Weighted clusters for the spin-1 Heisenberg model with single-ion anisotropy on the J₁–J₂ diamond lattice, J = (1, 0.4), Δ = 1, D = 2

Spins 1 sit on the infinite J₁–J₂ diamond lattice. Its 3D cell has two sites (A1, A2), and A2(1,0,0) is A2 shifted by (1,0,0) cells. Each cell's 16 bonds form two symmetry classes:
class 1, J₁ = 1: A1–A2, A1–A2(1,0,0), A1–A2(0,1,0), A1–A2(0,0,−1) (first neighbours, making a connected net)
class 2, J₂ = 0.4: A1–A1(1,0,0), A1–A1(0,1,0), A1–A1(0,0,1), A1–A1(1,−1,0), A1–A1(1,0,1), A1–A1(0,1,1), A2–A2(1,0,0), A2–A2(0,1,0), A2–A2(0,0,1), A2–A2(1,−1,0), A2–A2(1,0,1), A2–A2(0,1,1) (second neighbours, making separate nets)
H = Σ J (SˣᵢSˣⱼ + SʸᵢSʸⱼ + Δ SᶻᵢSᶻⱼ) + D Σ (Sᶻᵢ)² counts each bond once, with Δ = 1, D = 2 and ħ = 1. Bound the ground-state energy per site, e.

Bounds are rounded outwards (lower ones down, upper ones up). Gaps and percentages come from the printed numbers.

Let t₁, t₂ be the means of ⟨SˣSˣ + SʸSʸ⟩ over each class, z₁, z₂ those of ⟨SᶻSᶻ⟩ over each class and q that of ⟨(Sᶻ)²⟩ over the sites. Then e = 2t₁ + 2.4 t₂ + 2z₁ + 2.4 z₂ + 2q. One bond splits by its total Sᶻ, with levels −2, 1, −1, −1, 1, 1 in class 1; −0.8, 0.4, −0.4, −0.4, 0.4, 0.4 in class 2. (Sᶻ)² is 0 or 1. Term by term, e ≥ −2 × 2 − 6 × 0.8 = −8.8000.

Any state bounds e from above. These repeat a unit along the given cell vectors, perhaps with commuting or disjoint gates on top, so that interval arithmetic can evaluate them on the infinite lattice.
optimized unit | repeated by | e ≤
18 unentangled spins | (2,−1,0) (1,2,1) (1,0,2) | −0.3369
one 10-site and one 4-site cluster | (2,−1,0) (1,0,2) (0,2,1) | −0.4832
one 10-site cluster joined by two 3-site and two 2-site gates | (1,0,2) (1,−1,−1) (0,2,1) | −0.5659

For Anderson's cluster bound, spread one cell's total couplings, 4 for t₁, 4.8 for t₂, 4 for z₁, 4.8 for z₂ and 4 for q, over the matching terms in a cluster, to make an operator W. Averaged over its symmetry copies, ⟨W⟩ = 2e in the ground state, so e ≥ λ/2 for its lowest eigenvalue λ. The weights can be tuned, and other terms added with weights that cancel over equivalent places, since neither changes that average. These are five of 28 clusters tried with tuned weights, each the best trade-off of bound and simplicity in its size range, except IV, picked as a weaker contrast:
I, A1 with three of its 16 neighbours: A1, A2(1,0,0), A2(0,1,0), A2(0,0,−1)
II, A1 with four of its 16 neighbours: A1, A2, A2(1,0,0), A2(0,1,0), A2(0,0,−1)
III, a class-2 tetrahedron with three of its 37 neighbours: A1, A1(1,0,0), A1(1,−1,0), A1(1,0,1), A2(1,0,0), A2(0,1,0), A2(0,0,−1)
IV, a class-2 triangle with three of its 31 neighbours and one further site: A1, A1(1,0,0), A1(0,0,−1), A2(0,1,0), A2(1,1,0), A2(0,1,−1), A2(0,2,0)
V, a triangle with six of its 30 neighbours: A1, A2, A1(0,0,1), A1(−1,0,0), A1(0,−1,0), A1(1,0,1), A1(0,1,1), A2(0,0,1), A2(0,0,−1)

The table has certified lower bounds on e, with the number of free weights in brackets. The gap is from a row's best bound to the best trial state's energy, relative to 1.8992, that state's depth below the infinite-temperature energy 4/3.
cluster | sites | bonds by class | equal weights | tuned weights | added pair terms | added three-site terms | gap | seconds
I | 4 | 3+3 | −1.9239 | −1.9185 (1) | none free | none free | 71% | 0.3
II | 5 | 4+6 | −1.3021 | −1.2755 (1) | none free | none free | 37% | 0.8
III | 7 | 6+9 | −1.5767 | −1.1741 (20) | −1.1392 (31) | −1.1088 (132) | 29% | 30
IV | 7 | 3+9 | −3.6014 | −3.4478 (6) | −3.4477 (8) | −3.4476 (20) | 152% | 1
V | 9 | 6+13 | −1.9057 | −1.1560 (18) | −1.1165 (31) | not run | 29% | 28
On III, tuned weights close 40% of the gap from −1.5767, added pair terms 3.5% and added three-site terms 3.0%. The 5 sites of II beat the 7 of IV by 2.1721.

Number the sites of II from 1 to 5. Each row's terms share its weight evenly.
for | terms | equal weight | mean in a ground state of that W | tuned weight
t₁ | 1–2, 1–3, 1–4, 1–5 | 4 | −0.436 | 4
t₂ | 2–3, 2–4, 2–5, 3–4, 3–5, 4–5 | 4.8 | −0.247 | 4.8
z₁ | 1–2, 1–3, 1–4, 1–5 | 4 | −0.068 | 4
z₂ | 2–3, 2–4, 2–5, 3–4, 3–5, 4–5 | 4.8 | −0.034 | 4.8
q | 1 | 0.8 | 0.270 | 1.8
q | 2, 3, 4, 5 | 3.2 | 0.169 | 2.2
Equal weights let q be 0.169 on site 2 but 0.270 on the equivalent site 1. Tuning gives these two terms the weights 0.55 and 1.8, and both means become 0.179 in a mixture of the tuned W's lowest states. For total Sᶻ = 0, 1, 2, 3, 4, W's lowest levels are −2.5510, −1.8562, −0.2172, 2.5377, 6.2068, and no other sector goes below the least of them. With these rounded weights, interval Cholesky factorization proves W ≥ −2.5510, so e ≥ −1.2755.

The best lower bound is the table's entry for III with added three-site terms, whose certificate isn't printed. So −1.1088 ≤ e ≤ −0.5659, which is 0.2290 to 0.7719 below the unentangled state's −0.3369.
uncertified mean | optimum of cluster III | best trial state | difference × coefficient in e
t₁ | −0.2915 | −0.3631 | −0.1432
t₂ | −0.3146 | −0.0499 | 0.6353
z₁ | −0.0407 | −0.0313 | 0.0188
z₂ | −0.0474 | −0.0014 | 0.1104
q | 0.2123 | 0.1729 | −0.0788
The last column adds up to 0.5425, which differs from cluster III's gap of 0.5429 owing to rounding.

Retuning cluster III, without added terms, at other values of D gives these bounds, beside some of its uncertified means:
D | e ≥ | q
0.5 | −1.7837 | 0.65
1 | −1.4737 | 0.57
1.5 | −1.2834 | 0.26
2.5 | −1.0841 | 0.16
3 | −1.0080 | 0.14
4 | −0.8844 | 0.11
Used as a trial state at another D, the original ground state has energy e + (q)(D − 2), which can't be below that row's bound. Since e ≤ −0.5659, D = 0.5 gives q ≤ (−1.7837 + 0.5659)/(−1.5) ≤ 0.812.